Local energies for the transverse-field Ising model on a square with a triangular roof

The bonds ⟨ij⟩ are 1–2, 1–4, 1–5, 2–3, 2–5, 3–4. With Pauli matrices, H = Σ J ZᵢZⱼ − Σ h Xᵢ. Enclose the lowest eigenvalue E₀ for
  (a) J = −1; h = 4 on sites 1, 2 and 1 elsewhere
  (b) J = −1 on 1–2, 1–4, 2–3 and 1 elsewhere; h = 4 on sites 1, 2 and 3 elsewhere

Bounds are rounded outwards (lower ones down, upper ones up). Percentages come from the rounded numbers as printed.

(a) No off-diagonal element is positive, so by Perron–Frobenius some ground state is nonnegative and has every symmetry. Up to the site permutation (1 2)(3 4), and flipping all spins, the amplitudes (with their weights) are ψ₁ on ↑↑↑↑↑ (2), ψ₂ on ↓↑↑↑↑ (4), ψ₃ on ↑↑↓↑↑ (4), ψ₄ on ↑↑↑↑↓ (2), ψ₅ on ↓↓↑↑↑ (2), ψ₆ on ↓↑↓↑↑ (4), ψ₇ on ↓↑↑↓↑ (4), ψ₈ on ↓↑↑↑↓ (4), ψ₉ on ↑↑↓↓↑ (2), ψ₁₀ on ↑↑↓↑↓ (4). The weight w counts the configurations that share an amplitude. H is symmetric for the squared norm Σ wψ², and ⟨H⟩ = Σ wψ(Hψ)/Σ wψ². On the amplitudes, H acts as
  (Hψ)₁ = −6ψ₁ − 8ψ₂ − 2ψ₃ − ψ₄
  (Hψ)₂ = −4ψ₁ − 4ψ₅ − ψ₆ − ψ₇ − ψ₈
  (Hψ)₃ = −ψ₁ − 2ψ₃ − 4ψ₆ − 4ψ₇ − ψ₉ − ψ₁₀
  (Hψ)₄ = −ψ₁ − 2ψ₄ − 8ψ₈ − 2ψ₁₀
  (Hψ)₅ = −8ψ₂ + 2ψ₅ − ψ₉ − 2ψ₁₀
  (Hψ)₆ = −ψ₂ − 4ψ₃ + 3ψ₆ − ψ₈ − 4ψ₁₀
  (Hψ)₇ = −ψ₂ − 4ψ₃ − ψ₇ − ψ₈ − 4ψ₁₀
  (Hψ)₈ = −ψ₂ − 4ψ₄ − ψ₆ − ψ₇ − 4ψ₉
  (Hψ)₉ = −2ψ₃ − ψ₅ − 8ψ₈ − 2ψ₉
  (Hψ)₁₀ = −ψ₃ − ψ₄ − ψ₅ − 4ψ₆ − 4ψ₇ + 2ψ₁₀
The row sums are −17, −11, −13, −13, −9, −7, −11, −11, −13, −9, so E₀ ≥ −17 (Gershgorin).

For any positive ψ, the lowest level is a weighted average of the entry-by-entry ratios Hψ/ψ, as the overlap of ψ with that nonnegative ground state shows. So the least ratio is a lower bound (Barta), while ⟨H⟩ is an upper bound. ψ = (6, 4, 3, 4, 3, 2, 3, 3, 3, 2) gives Hψ = (−78, −44, −37, −42, −33, −21, −30, −37, −39, −26), with ratios of about −13, −11, −12.33, −10.5, −11, −10.5, −10, −12.33, −13, −13. The least gives E₀ ≥ −13, and ⟨H⟩ = (−936 − 704 − 444 − 336 − 198 − 168 − 360 − 444 − 234 − 208)/(72 + 64 + 36 + 32 + 18 + 16 + 36 + 36 + 18 + 16) = −504/43 ≤ −11.7209.

ψ = (19, 11, 9, 11, 8, 6, 8, 9, 10, 6) gives Hψ = (−231, −131, −109, −125, −94, −62, −88, −109, −118, −72), with ratios of about −12.16, −11.91, −12.11, −11.36, −11.75, −10.33, −11, −12.11, −11.8, −12. The least gives E₀ ≥ −231/19 ≥ −12.1579, and ⟨H⟩ = (−8778 − 5764 − 3924 − 2750 − 1504 − 1488 − 2816 − 3924 − 2360 − 1728)/(722 + 484 + 324 + 242 + 128 + 144 + 256 + 324 + 200 + 144) = −8759/742 ≤ −11.8045.

Hence −12.1579 ≤ E₀ ≤ −11.8045, a gap of 6.1% of the trial energy's depth below the best unsymmetrized configuration (at −6). Numerically (uncertified) E₀ ≈ −11.8288, so the lower bound has 93% of the slack.

(b) Now
  (Hψ)₁ = −8ψ₂ − 6ψ₃ − 3ψ₄
  (Hψ)₂ = −4ψ₁ + 2ψ₂ − 4ψ₅ − 3ψ₆ − 3ψ₇ − 3ψ₈
  (Hψ)₃ = −3ψ₁ − 4ψ₆ − 4ψ₇ − 3ψ₉ − 3ψ₁₀
  (Hψ)₄ = −3ψ₁ − 4ψ₄ − 8ψ₈ − 6ψ₁₀
  (Hψ)₅ = −8ψ₂ − 3ψ₉ − 6ψ₁₀
  (Hψ)₆ = −3ψ₂ − 4ψ₃ − ψ₆ − 3ψ₈ − 4ψ₁₀
  (Hψ)₇ = −3ψ₂ − 4ψ₃ − 5ψ₇ − 3ψ₈ − 4ψ₁₀
  (Hψ)₈ = −3ψ₂ − 4ψ₄ − 3ψ₆ − 3ψ₇ + 2ψ₈ − 4ψ₉
  (Hψ)₉ = −6ψ₃ − 3ψ₅ − 8ψ₈ + 4ψ₉
  (Hψ)₁₀ = −3ψ₃ − 3ψ₄ − 3ψ₅ − 4ψ₆ − 4ψ₇ − 4ψ₁₀
The row sums are −17, −15, −17, −21, −17, −15, −19, −15, −13, −21, so E₀ ≥ −21.

ψ = (5, 4, 5, 6, 5, 4, 5, 4, 4, 6) gives Hψ = (−80, −71, −81, −107, −80, −72, −93, −71, −61, −108), with ratios of about −16, −17.75, −16.2, −17.83, −16, −18, −18.6, −17.75, −15.25, −18. The least gives E₀ ≥ −93/5 = −18.6, and ⟨H⟩ = (−800 − 1136 − 1620 − 1284 − 800 − 1152 − 1860 − 1136 − 488 − 2592)/(50 + 64 + 100 + 72 + 50 + 64 + 100 + 64 + 32 + 144) = −3217/185 ≤ −17.3891.

ψ = (15, 13, 15, 20, 15, 13, 18, 13, 11, 20) gives Hψ = (−254, −226, −262, −349, −257, −231, −308, −230, −195, −354), with ratios of about −16.93, −17.38, −17.47, −17.45, −17.13, −17.77, −17.11, −17.69, −17.73, −17.7. The least gives E₀ ≥ −231/13 ≥ −17.7693, and ⟨H⟩ = (−7620 − 11752 − 15720 − 13960 − 7710 − 12012 − 22176 − 11960 − 4290 − 28320)/(450 + 676 + 900 + 800 + 450 + 676 + 1296 + 676 + 242 + 1600) = −6160/353 ≤ −17.4504.

Hence −17.7693 ≤ E₀ ≤ −17.4504, a gap of 2.4% of the trial energy's depth below the best unsymmetrized configuration (at −4). Numerically E₀ ≈ −17.4550, so the lower bound has 99% of the slack.